Three bosons in a quartic double well, in one dimension

Three bosons (ħ = m = 1) move in the continuum on the whole line, in the potential v(x) = 0.25x⁴ − 2x² + 0.2x. They have the Gaussian repulsion w(r) = exp(−4r²). E is the lowest level, and E′ the second level.

Bounds, including those on v, orbital energies and Onsager's cost, are rounded outwards (lower ones down, upper ones up). Tabulated gaps and the percentage recovered come from the printed numbers.

Cutting the line at ±5 with Neumann conditions can only lower E, and v ≥ 105.250 outside. With one, two or three particles out there, their repulsion dropped and the rest bounded as below, the energy is at least −5.585 + 105.250 = 99.665, −3.029 + 2 × 105.250 = 207.471 or 3 × 105.250 = 315.750. So a lower bound for |x| < 5 holds on the whole line, up to 99.665.

Inside the cuts, orbitals 1 to 6 have energies of at least −3.029, −2.292, −0.666, −0.052, 1.149, 2.369. Dropping w gives E ≥ −3 × 3.029 = −9.087.

Onsager: w is positive definite, so the three particles with countercharges 1, 1 and 0.4 at −2.25, −1.5 and 1.75 have energy ≥ 0, self-terms included. In place of their repulsion, v gains w(|x + 2.25|) + w(|x + 1.5|) + 0.4w(|x − 1.75|), at a cost of ½(3 + 1² + 1² + 0.4²)w(0) + w(0.75) + 0.4w(3.25) + 0.4w(4) ≤ 2.686. The new levels inside the cuts give E ≥ −3 × 2.059 − 2.686 = −8.863, recovering 19% of w's effect (about 1.21).

A preliminary trial state gives E ≤ −7.87. Bazley's inequality w ≥ P[P(w + c)⁻¹P]⁻¹P − c holds for any projection P and shift c > 0. If P keeps the orbital products with energy under the cutoff −7.87 + 3c, all others stay at or above −7.87, and a finite matrix gives the bound. Projected singly, the pairs in the orbitals (1,1,1), even or odd under exchange, would trade means for harmonic means:
pair | number | ⟨w⟩ | 1/⟨1/(w + 0.3)⟩ − 0.3
(1,1) even | 3 | 0.492 | 0.310
First order is about −9.087 + 3 × 0.492 ≈ −7.611. The cutoff −6.97 keeps three states and gives −8.157. The best trial state's main configurations in the first eight orbitals have these uncertified weights.
orbitals | energy | in that matrix's lowest state | in the best trial state
(1,1,2) | −2 × 3.029 − 2.292 = −8.350 | 0.0074 | 0.9891
(1,1,1) | −3 × 3.029 = −9.087 | 0.9926 | 0.0066
(1,2,3) | −3.029 − 2.292 − 0.666 = −5.987 | left out | 0.0011
(2,3,3) | −2.292 − 2 × 0.666 = −3.624 | left out | 0.0010
(1,2,5) | −3.029 − 2.292 + 1.149 = −4.172 | left out | 0.0006
(1,2,6) | −3.029 − 2.292 + 2.369 = −2.952 | left out | 0.0005
(2,3,4) | −2.292 − 0.666 − 0.052 = −3.010 | left out | 0.0002
all others | – | under 0.0005 | 0.0009

Rayleigh–Ritz with walls at ±5 gives upper bounds, and gaps are relative to w's effect, 1.21.
c | cutoff | Neumann states | lower | upper | gap | time
0.3 | −6.97 | 3 | −8.16 | −7.85 | 26% | 40 ms
1 | −4.87 | 10 | −7.946 | −7.859 | 7.2% | 40 ms
2 | −1.87 | 26 | −7.900 | −7.870 | 2.5% | 40 ms
5 | 7.13 | 120 | −7.8798 | −7.8765 | 0.27% | 50 ms
10 | 22.13 | 419 | −7.87751 | −7.87727 | 0.020% | 0.16 s
20 | 52.13 | 1530 | −7.877347 | −7.877332 | 0.0012% | 1.7 s
So −7.877347 ≤ E ≤ −7.877332. Even without w, the enclosures of the orbital energies would leave a gap of 1.0×10⁻⁵. The trial state has ⟨Σw⟩ ≈ 0.455 and largest natural occupations 2.027, 0.970, 0.003, under 0.001.

The same method encloses the other states.
state | bound without w (inside the cuts) | main orbitals and weight | lower | upper | minus E
second level | −8.350 | (1,1,1), 97% | −7.693939 | −7.693921 | [0.183393, 0.183426]
third level | −7.613 | (1,2,2), 99% | −7.153159 | −7.153144 | [0.724173, 0.724203]

Other repulsions give:
w | E | E′ − E
0.1 exp(−4r²) | [−8.93889, −8.93886] | [0.63911, 0.63916]
0.25 exp(−4r²) | [−8.72180, −8.72173] | [0.49488, 0.49499]
0.5 exp(−4r²) | [−8.36879, −8.36858] | [0.26139, 0.26169]
1.5 exp(−4r²) | [−7.65665, −7.65622] | [0.58782, 0.58945]